Is there a gap in a four-state chain with the moves 02 ↔ 20 ↔ 33, 03 ↔ 21 and 13 ↔ 32?

Each site of an infinite chain has the states |0⟩, |1⟩, |2⟩, |3⟩, and H = Σhᵢ, where hᵢ acts on 2 consecutive sites as P₁ + P₂ + P₃ + P₄, with orthogonal projectors on
P₁: 3|02⟩ − |20⟩ − |33⟩
P₂: |03⟩ − |21⟩
P₃: |13⟩ + 2|32⟩
P₄: the span of |01⟩, |22⟩, |23⟩
Bound Δ, the infimum of the positive spectrum over all finite defects and domain walls between zero-energy states.

All bounds are rounded outwards (lower ones down, upper ones up). The percentage width comes from the printed bounds, as does the percentage after “at least”, which is rounded down.

Up to period 3, the repeating patterns on which no term acts are 0 and 1.

Upper bounds. H maps a finite defect in such patterns only to other shapes and positions of it, and any positive level among these is at least Δ (z is the Bloch phase per step, tried at ±1). A search of hundreds of defects for low levels gave these examples:
- …000 1012 111… and …000 10103 111… form a closed class, which stays in place. On it 2H = [[5,−1], [−1,5]]. Here the lowest level is 2.
- …000 111… cannot move. On it H = 1.
- …111 013 111…, …111 032 111…, …111 212 111…, …111 0303 111… and …111 2103 111… form a closed class, which stays in place. On it 10H = [[12,4,0,0,0], [4,18,−5,−5,0], [0,−5,10,0,−5], [0,−5,0,10,−5], [0,0,−5,−5,10]]. Here the lowest level is at most 0.1123, a root of 5x³ − 20x² + 20x − 2.
- …111 3 111… reaches more than 1000 shapes. Keeping 3, 10, 40, 200, 1000 of them, always adding the narrowest neighbour (widths up to 3, 4, 5, 6, 7), and minimizing ⟨H²⟩/⟨H⟩, which ignores zero modes, gives Δ ≤ 0.308, 0.113, 0.0284, 0.0231, 0.0231, the last at z = −1.

On 3 sites, h₁+h₂ splits the strings on which it acts into connected classes. Those with the lowest nonzero levels are:
002 020 033 200 213 232 330: [[90,−30,−30,0,0,0,0], [−30,100,10,−30,0,0,−30], [−30,10,65,0,−55,0,0], [0,−30,0,10,0,0,10], [0,0,−55,0,77,44,0], [0,0,0,0,44,198,0], [0,−30,0,10,0,0,10]]/110, characteristic polynomial x²(x − 1)(1210x⁴ − 4840x³ + 6026x² − 2372x + 101), eigenvalues 0 (×2), 0.0483, 0.662, 1, 1.34, …
022 202 220 233 313 332: [[100,−15,0,0,0,−15], [−15,50,−15,−15,0,5], [0,−15,60,5,0,0], [0,−15,5,60,0,0], [0,0,0,0,11,22], [−15,5,0,0,22,49]]/55, characteristic polynomial (x − 1)²(605x⁴ − 2420x³ + 2936x² − 1032x + 9), eigenvalues 0.00895, 0.594, 1 (×2), 1.41, …
023 130 203 221 302 320 333: [[200,0,−30,0,0,0,−30], [0,22,0,0,0,44,0], [−30,0,65,−55,0,0,10], [0,0,−55,165,0,0,0], [0,0,0,0,90,−30,−30], [0,44,0,0,−30,98,10], [−30,0,10,0,−30,10,20]]/110, characteristic polynomial x(605x⁶ − 3630x⁵ + 8201x⁴ − 8604x³ + 4141x² − 754x + 23), eigenvalues 0, 0.0377, 0.332, 0.732, 1.27, …
113 132 322: [[1,2,0], [2,5,2], [0,2,9]]/5, characteristic polynomial (x − 1)(25x² − 50x + 1), eigenvalues (5 − 2√6)/5, 1, (5 + 2√6)/5

Lower bounds. Let εₘ be the least nonzero level of m consecutive terms with open ends. Terms more than 1 apart commute, so their products are ≥ 0, and ‖h‖ ≤ 1. Squaring the block and adding its translates, as Knabe did, then gives Δ ≥ (mεₘ − 1)/(m − 1), which no length below makes positive. More flexibly, a semidefinite program makes Σᵢⱼhᵢhⱼ/(m − |i − j|) − γΣhᵢ/m + Y⊗1 − 1⊗Y ≥ 0 on the block, where Y acts on the excited states of m − 1 terms, within each class of strings that they connect. Over all translates Y cancels and only distant products are missing, so H² ≥ γH and Δ ≥ γ.
m | largest matrix | εₘ ≥ | in the class of | unknowns in Y | γ | seconds
2 | 7 | 0.00894 | 022 | 6 | fails (≈ −0.86) | 0.04
3 | 37 | 0.00888 | 0023 | 99 | fails (≈ −0.13) | 0.1
4 | 197 | 0.00888 | 00231 | 1593 | 0.0116 | 5

What mattered at m = 4. Each version of that inequality is limited by a worst block state (uncertified), whose products at distance 0, 1, … add up to about the best γ, in units of its energy. With Y = 0 it has 48, 51, 1, ≈0% of its energy on successive terms, whereas Y forces equal shares.
version | % of its energy in the leading parts of h | products by distance | γ
Y = 0 | P₁: 54, P₄: 42, P₃: 4, the rest: <1 | 1.000, −1.335, 0.025, 0.0004 | none
no products beyond distance 1 | P₄: 44, P₃: 38, P₁: 12, P₂: 6 | 1.000, −1.295 | none
full | P₃: 56, P₂: 25, P₄: 15, P₁: 4 | 1.0000, −1.1352, 0.1346, 0.0122 | 0.0116

So 0.0116 ≤ Δ ≤ 0.0231, a width of 50% of the upper bound. The level ε₄ ≤ 0.00889, with 36, 56, 8, ≈0% of its energy on successive terms, lies at least 23% below Δ: the ends put it inside the bulk gap.